Casimir bounds for spins 1/2 on a polyhedron of 8 triangles, 4 quadrilaterals and 2 hexagons

All 14 sites have spin s = 1/2. H = Σ J Sᵢ·Sⱼ over 26 bonds:
J = 1 on the path 1–2–…–14, 1–11, 1–12, 2–4, 2–14, 3–6, 3–7, 4–14, 5–9, 6–9, 8–10, 8–11, 10–13, 12–14
Bound E₀, the lowest of its 16,384 energies, by splitting H into solvable pieces.

Bounds are rounded outwards (lower ones down, upper ones up). Gaps, the slack and its shares come from the printed numbers.

If H is a sum of pieces, E₀ is at least the sum of their lowest eigenvalues. S(A) sums the spins on the sites A, so S(A)² = Σ s(s+1) + 2Σ Sᵢ·Sⱼ. Two such spins of sizes a and b, coupled to c (written a ⊗ b → c), have S(A)·S(B) = [c(c+1) − a(a+1) − b(b+1)]/2. Images are under the 4 symmetries generated by (1 5)(2 4)(3 14)(6 12)(7 13)(8 10)(9 11) and (1 7)(2 8)(3 11)(4 10)(5 13)(6 12)(9 14).

Minimizing each bond, E₀ ≥ −26×(1/2)×(1/2 + 1) = −19.5. That would need S₂·S(1,3,4,14) = −4×0.75 = −3, below its minimum −1.5.

A star is a site with some of its neighbours. A linear program shares the couplings among stars:
  0.5 S₂·S(1,3,4,14) ≥ −0.5×(1/2)×(2 + 1) = −0.75; likewise S₄·S(2,3,5,14), S₈·S(7,9,10,11) and S₁₀·S(8,9,11,13)
  0.5 S₃·S(2,4,6,7) ≥ −0.5×(1/2)×(2 + 1) = −0.75; likewise S₉·S(5,6,8,10), S₁₁·S(1,8,10,12) and S₁₄·S(2,4,12,13)
  0.5 S₆·S(3,5,7,9) ≥ −0.5×(1/2)×(2 + 1) = −0.75; likewise S₁₂·S(1,11,13,14)
  0.5 S₁·S(2,11,12) ≥ −0.5×(1/2)×(3/2 + 1) = −0.625; likewise S₅·S(4,6,9), S₇·S(3,6,8) and S₁₃·S(10,12,14)
Pairs in several pieces get their full J: 2×0.5 = 1 on 1–2, 1–11, 1–12, 2–3, 2–4, 2–14, 3–6 (and pairs equivalent by symmetry). So E₀ ≥ −4×0.75 − 4×0.75 − 2×0.75 − 4×0.625 = −10. No weights do better: ⟨Sᵢ·Sⱼ⟩ = −0.5 on 1–2, 1–11, 2–4, 3–6; −0.25 on 1–12, 2–3, 2–14 (and images) obeys all such inequalities at this energy. But it makes S(1,11,12)² = 2.25 + 2×(−2×0.5 − 0.25) = −0.25, below its minimum 0.75.

Adding triangles:
  0.5 S₂·S(1,3,4,14) ≥ −0.5×(1/2)×(2 + 1) = −0.75; likewise S₄·S(2,3,5,14), S₈·S(7,9,10,11) and S₁₀·S(8,9,11,13)
  0.5 S₂·S(1,3,14) ≥ −0.5×(1/2)×(3/2 + 1) = −0.625; likewise S₄·S(3,5,14), S₈·S(7,9,11) and S₁₀·S(9,11,13)
  0.5 S(1,11,12)² ≥ 0.5×(1/2)×(3/2) = 0.375; likewise S(3,6,7)², S(5,6,9)² and S(12,13,14)²
Pairs in several pieces get their full J: 2×0.5 = 1 on 1–2, 2–3, 2–4, 2–14 (and pairs equivalent by symmetry). Subtract the squares' s(s+1) terms, 6×0.75 = 4.5. So E₀ ≥ −4×0.75 − 4×0.625 + 4×0.375 − 4.5 = −8.5. Bicliques such as S(1,14)·S(2,12) gain nothing.

S(A)², S(B)² and S(A)·S(B) commute, so mixed pieces are solvable too, bonded or not:
  (1/7) S(2,4)·S(1,3,5,14) + (3/14) S(2,4)² is least at 1 ⊗ 2 → 1: (1/7)×(−3) + (3/14)×2 = 0 [2 images]
  (4/7) S₂·S(1,3,4,14) + (1/14) S(1,3,4,14)² is least at 1/2 ⊗ 2 → 3/2: (4/7)×(−3/2) + (1/14)×6 = −3/7 [4 images]
  (1/7) S₂·S(1,3,14) − (1/14) S(1,3,14)² is least at 1/2 ⊗ 3/2 → 1: (1/7)×(−5/4) − (1/14)×(15/4) = −25/56 [4 images]
  (1/2) S(1,11,12)² ≥ (1/2)×(1/2)×(3/2) = 3/8; likewise S(3,6,7)², S(5,6,9)² and S(12,13,14)²
  −(2/7) S₂·S(4,5) + (1/14) S(4,5)² is least at 1/2 ⊗ 1 → 3/2: −(2/7)×(1/2) + (1/14)×2 = 0 [4 images]
Pairs in several pieces get their full J: 4/7 + 3×1/7 = 1 on 1–2, 2–3, 2–14; 1/7 − 1/7 = 0 on 1–3, 1–14; 2×1/7 − 2/7 = 0 on 1–4; 2×4/7 + 3/7 − 2×2/7 = 1 on 2–4; 2×1/7 − 2×1/7 = 0 on 3–14 (and pairs equivalent by symmetry). Subtract the squares' s(s+1) terms, (54/7)×(3/4) = 81/14. So E₀ ≥ −4×3/7 − 4×25/56 + 4×3/8 − 81/14 = −109/14.

Any state's mean energy bounds E₀ from above. A collinear state with 2, 4, 6, 8, 10, 12 down frustrates 1–11, 2–4, 3–7, 5–9, 8–10, 13–14 and gives −20×0.25 + 6×0.25 = −3.5. In a coupled state Sᵢ acts as gᵢS(A) (projection theorem), with g = 1 at first. Joining A to B adds the energy K times the product S(A)·S(B), where K = Σ J gᵢgⱼ over the bonds between them:
  Align S(1,14) to 1: g = 1/2.
  Align S(6,8) to 1: g = 1/2.
  Align S(9,11) to 1: g = 1/2.
  S(6,8) with S₇, 1 ⊗ 1/2 → 1/2: product (0.75 − 2 − 0.75)/2 = −1, K = 2×1×(1/2) = 1, energy −1; g scales by (2 − 1)/0.75 = 4/3 and −1/3.
  S(1,14) with S₁₂, 1 ⊗ 1/2 → 1/2: product (0.75 − 2 − 0.75)/2 = −1, K = 2×1×(1/2) = 1, energy −1; g scales by (2 − 1)/0.75 = 4/3 and −1/3.
  S(1,12,14) with S₃, 1/2 ⊗ 1/2 → 1: product (2 − 0.75 − 0.75)/2 = 0.25, K = 0, energy 0; g scales by 1/2 and 1/2.
  S(6,7,8) with S(9,11), 1/2 ⊗ 1 → 1/2: product (0.75 − 0.75 − 2)/2 = −1, K = 3×1×(1/2)×(2/3) = 1, energy −1; g scales by (0.75 − 1)/0.75 = −1/3 and 4/3.
  S(6,7,8,9,11) with S₁₃, 1/2 ⊗ 1/2 → 1: product (2 − 0.75 − 0.75)/2 = 0.25, K = 0, energy 0; g scales by 1/2 and 1/2.
  S(1,3,12,14) with S₂, 1 ⊗ 1/2 → 1/2: product (0.75 − 2 − 0.75)/2 = −1, K = 2×1×(1/3) + 1×(1/2) = 7/6, energy −7/6; g scales by (2 − 1)/0.75 = 4/3 and −1/3.
  S(6,7,8,9,11,13) with S₁₀, 1 ⊗ 1/2 → 1/2: product (0.75 − 2 − 0.75)/2 = −1, K = 1×(−1/9) + 2×1×(1/3) + 1×(1/2) = 19/18, energy −19/18; g scales by (2 − 1)/0.75 = 4/3 and −1/3.
  S₄ with S(6…11,13), 1/2 ⊗ 1/2 → 1: product (2 − 0.75 − 0.75)/2 = 0.25, K = 0, energy 0; g scales by 1/2 and 1/2.
  S(4,6…11,13) with S₅, 1 ⊗ 1/2 → 1/2: product (0.75 − 2 − 0.75)/2 = −1, K = 1×(1/2) + 1×(−2/27) + 1×(2/9) = 35/54, energy −35/54; g scales by (2 − 1)/0.75 = 4/3 and −1/3.
  S(1,2,3,12,14) with S(4…11,13), 1/2 ⊗ 1/2 → 0: product (0 − 0.75 − 0.75)/2 = −0.75, K = 158/243, energy −79/162.
So E₀ ≤ −3×1 − 7/6 − 19/18 − 35/54 − 79/162 = −515/81, with S = 0.

method | certified E₀ | relative gap to −6.8362
26 bonds | ≥ −19.5000 | 185%
+ 126 stars | ≥ −10.0000 | 46%
+ 8 triangles | ≥ −8.5000 | 24%
+ 6 bicliques | ≥ −8.5000 | 24%
18 pieces as above | ≥ −7.7858 | 14%
SDP, ⟨O†O⟩ ≥ 0 for O linear in the spins (28 moments, <0.1 s) | ≥ −12.0001 | 76%
SDP, O quadratic (823 moments, 0.7 s) | ≥ −7.1690 | 4.9%
collinear | ≤ −3.5000 | 49%
coupled | ≤ −6.3580 | 7.0%
diagonalization (blocks ≤ 1001, 0.7 s) | −6.8363 to −6.8362 | 0

Uncertified ⟨Sᵢ·Sⱼ⟩, averaged over images, in the ground state (coupled state in brackets): −0.490 (−0.458) on 1–2, −0.180 (−0.123) on 1–11, −0.219 (−0.213) on 1–12, −0.354 (−0.347) on 2–3, 0.130 (0.139) on 2–4, −0.311 (−0.333) on 2–14, −0.219 (−0.184) on 3–6. The last split's slack, −6.8362 + 7.7858 = 0.9496, divides among its pieces by how far their means in that state (from unrounded correlations) exceed their minima:
piece | mean | minimum | share with images
0.5 S(1,11,12)² | 0.506 | 0.375 | 55%
(4/7) S₂·S(1,3,4,14) + (1/14) S(1,3,4,14)² | −0.393 | −3/7 | 15%
(1/7) S₂·S(1,3,14) − (1/14) S(1,3,14)² | −0.415 | −25/56 | 13%
−(2/7) S₂·S(4,5) + (1/14) S(4,5)² | 0.031 | 0 | 13%
(1/7) S(2,4)·S(1,3,5,14) + (3/14) S(2,4)² | 0.017 | 0 | 4%

Diagonalization finds S = 0 for the ground state. It puts other total spins, led by 1, above −6.6955, so at least 0.1407 higher.